Intensity-dependent Rabi model: bounds on ⟨σz⟩

A doublet (σz = ±1, σ₊ = σ₋† = |↑⟩⟨↓|) couples to an untruncated oscillator a. In units of a's quantum,
H = a†a + 0.25σz + 0.1(a√(a†a) + √(a†a)a†)(σ₊ + σ₋).
Enclose ⟨σz⟩ in the lowest of the states that H connects to |0,↑⟩ (no quanta).

Bounds are rounded outwards (lower ones down, upper ones up), and pivots are rounded down. Widths come from the printed numbers.

a√(a†a)σ₋ annihilates |0,↑⟩, and √(a†a)a†σ₋ and √(a†a)a†σ₊ alternately generate |0,↑⟩, |1,↓⟩, |2,↑⟩, |3,↓⟩, |4,↑⟩, …. In this chain d(n) = ⟨n|H|n⟩ and β(n) = ⟨n−1|H|n⟩², counting sites from 0.
|2j,↑⟩: d(2j) = 2j + 0.25, β(2j) = 0.01(2j)².
|2j+1,↓⟩: d(2j+1) = (2j+1) − 0.25 = 2j + 0.75, β(2j+1) = 0.01(2j+1)².
Thus d = 0.25, 0.75, 2.25, 2.75, 4.25, 4.75, 6.25, 6.75, … and β = 0, 0.01, 0.04, 0.09, 0.16, 0.25, 0.36, 0.49, ….

The lowest state is a trial state for H + εσz, whose lowest level therefore obeys E(ε) ≤ E(0) + ε⟨σz⟩. So E(0) is needed from above, and E(±ε) from below. The state ψ = (50, −10, 1) has Σψ² = 2601 and Σdψ² = 625 + 75 + 2.25 = 702.25, and the links subtract 2(500√0.01 + 10√0.04) ≥ 104, so ⟨H⟩ ≤ (702.25 − 104)/2601 ≤ 0.2301. Its own value of σz, (2500 − 100 + 1)/2601 ≈ 0.923, is no bound.

For ε = 0.05, d(2j) = 2j + 0.3 and d(2j+1) = 2j + 0.7. For any weight q > 0, a link can lower the energy by at most qψ(n)² + (β/q)ψ(n−1)², by a completed square. So H ≥ diag R, with R(n) = d(n) − q(n) − β(n+1)/q(n+1) and q(0) = 0. The weights q(2j) = 0.8(2j) and q(2j+1) = 0.8(2j+1) give
R(2j) = 2j + 0.3 − 0.8(2j) − 0.0125(2j+1) = 0.375j + 0.2875,
R(2j+1) = 2j + 0.7 − 0.8(2j+1) − 0.0125(2j+2) = 0.375j − 0.125.
Beyond site 3, R(n) ≥ R(5) = 0.625 ≥ x = 0.2751, so there the pivots of H − x, eliminated inwards by p(n) = d(n) − x − β(n+1)/p(n+1), are at least q(n). From q(4) = 3.2, rounding down:
p(3): 2.4249 − 0.16/3.2 → 2.3749
p(2): 2.0249 − 0.09/2.3749 → 1.987
p(1): 0.4249 − 0.04/1.987 → 0.4047
p(0): 0.0249 − 0.01/0.4047 → 0.0001
All are positive, so E(0.05) ≥ 0.2751.

For ε = −0.05, d(2j) = 2j + 0.2 and d(2j+1) = 2j + 0.8. The same q gives R(2j) = 0.375j + 0.1875 and R(2j+1) = 0.375j − 0.025. Beyond site 3, R(n) ≥ R(5) = 0.725 ≥ x = 0.1831, and from q(4) = 3.2:
p(3): 2.6169 − 0.16/3.2 → 2.5669
p(2): 2.0169 − 0.09/2.5669 → 1.9818
p(1): 0.6169 − 0.04/1.9818 → 0.5967
p(0): 0.0169 − 0.01/0.5967 → 0.0001
So E(−0.05) ≥ 0.1831.

Hence ⟨σz⟩ ≥ (0.2751 − 0.2301)/0.05 = 0.9 and ⟨σz⟩ ≤ (0.2301 − 0.1831)/0.05 = 0.94. With more digits in the energies:
last site kept | ε | lower | upper | width/range of σz
1 | ±0.1 | −0.31 | 0.96 | 0.64
1 | ±0.01 | 0.82 | 1.02 | 0.10
1 | ±0.001 | −0.02 | 1.86 | 0.94
3 | ±0.1 | 0.879 | 0.944 | 0.033
3 | ±0.01 | 0.9200 | 0.9259 | 0.0030
3 | ±0.001 | 0.9224 | 0.9237 | 6.5e-4
5 | ±0.1 | 0.879 | 0.944 | 0.033
5 | ±0.01 | 0.9200 | 0.9258 | 0.0029
5 | ±0.001 | 0.92276 | 0.92334 | 2.9e-4

The curvature −E″(0) ≈ 0.57 adds about 0.57|ε| to the width at small ε, while errors in the energies are divided by |ε|. From the row with last site 5 and ε = ±0.001, 0.92276 ≤ ⟨σz⟩ ≤ 0.92334.